Glauber dynamics of the Ising antiferromagnet on the diamond lattice

Every site of the diamond lattice (each site has 4 neighbours) has a spin + or −. A configuration's weight has a factor 1/2 per bond with equal spins. At rate 1 each site is redrawn given the rest. Bound the generator's least nonzero decay rate Δ, for all large periodic systems whose sides are multiples of 6 cells.

All bounds and ranges are rounded outwards (lower limits down, upper ones up).

Dobrushin's bound. A one-site difference between two coupled copies heals at rate 1. It spreads to a neighbour no faster than its influence, the total variation by which it changes that neighbour's law. So Δ ≥ 1 − Σ influence. Throughout, outside neighbours are treated as independent, even if shared or adjacent, which only adds cases. A site's law, as one neighbour (the partner) changes, with one row for each value of its odds:
other neighbours | odds +:− without the partner | P(+) if the partner is +, − | influence
+++ | 1:8 | 1/17, 1/5 | 12/85
++− | 1:2 | 1/5, 1/2 | 3/10
+−− | 2:1 | 1/2, 4/5 | 3/10
−−− | 8:1 | 4/5, 16/17 | 12/85
Here 1 − (4·0.3) is −1/5, so it fails.

Pairs. Minus the generator is a sum H of projectors hₓ = 1 − (conditional average over site x), which commute unless adjacent, so H² ≥ H + Σ{h,h′} over bonds. Also {h,h′} ≥ −c(h + h′), with c the two sites' maximal correlation given the rest. The largest distinct values:
their odds without each other | joint weights | c²
1:2, 1:2 | [[1,4], [4,4]] | 12²/(5·8·5·8) = 9/100
So the largest c equals the largest influence, and this gains nothing on Dobrushin.

Clusters. A semidefinite program shares the products in H² among the bonds and the connected sets of k sites, so that each set's Σb{h,h′} + Σah is ≥ 0 for every boundary. Then Δ ≥ 1 − Σa, summed over the sets that contain a site.
k | shapes | boundary cases | Δ ≥ (each a constant) | Δ ≥ (each a depends on the neighbours) | unknowns in the latter | seconds
2 | 1 | 10 | fails (≈ −0.20) | fails (≈ −0.14) | 8 | 0.02
3 | 1 | 40 | fails (≈ −0.20) | fails (≈ −0.098) | 27 | 0.06
4 | 2 | 128 | fails (≈ −0.15) | fails (≈ −0.072) | 50 | 0.6
5 | 3 | 519 | fails (≈ −0.10) | fails (≈ −0.060) | 105 | 16

Upper bound. Δ ≤ ⟨H²⟩/⟨H⟩ for any test function. Take Σεₓuₓ, with u = 1, −1 on +, − and ε alternating in sign. With dₓ = hₓuₓ, the ratio is 1 + 2Σ_bonds Re(ε*ε′)⟨dd′⟩/Σ_sites |ε|²⟨d²⟩. Each average lies between its extremes over all boundary conditions of a surrounding patch:
patch | ⟨d²⟩ | ⟨dd′⟩ | Δ ≤
8 sites (0.01 s) | 0.356 to 0.826 | 0.063 to 0.214 | 0.695
10 sites (0.01 s) | 0.367 to 0.817 | 0.065 to 0.214 | 0.682
14 sites (0.02 s) | 0.39 to 0.797 | 0.07 to 0.209 | 0.649
20 sites (0.5 s) | 0.414 to 0.763 | 0.077 to 0.201 | 0.597
Per cell, the last is 1 + (−8·0.077)/(2·0.763). So Δ ≤ 0.597, and none of these lower bounds is positive.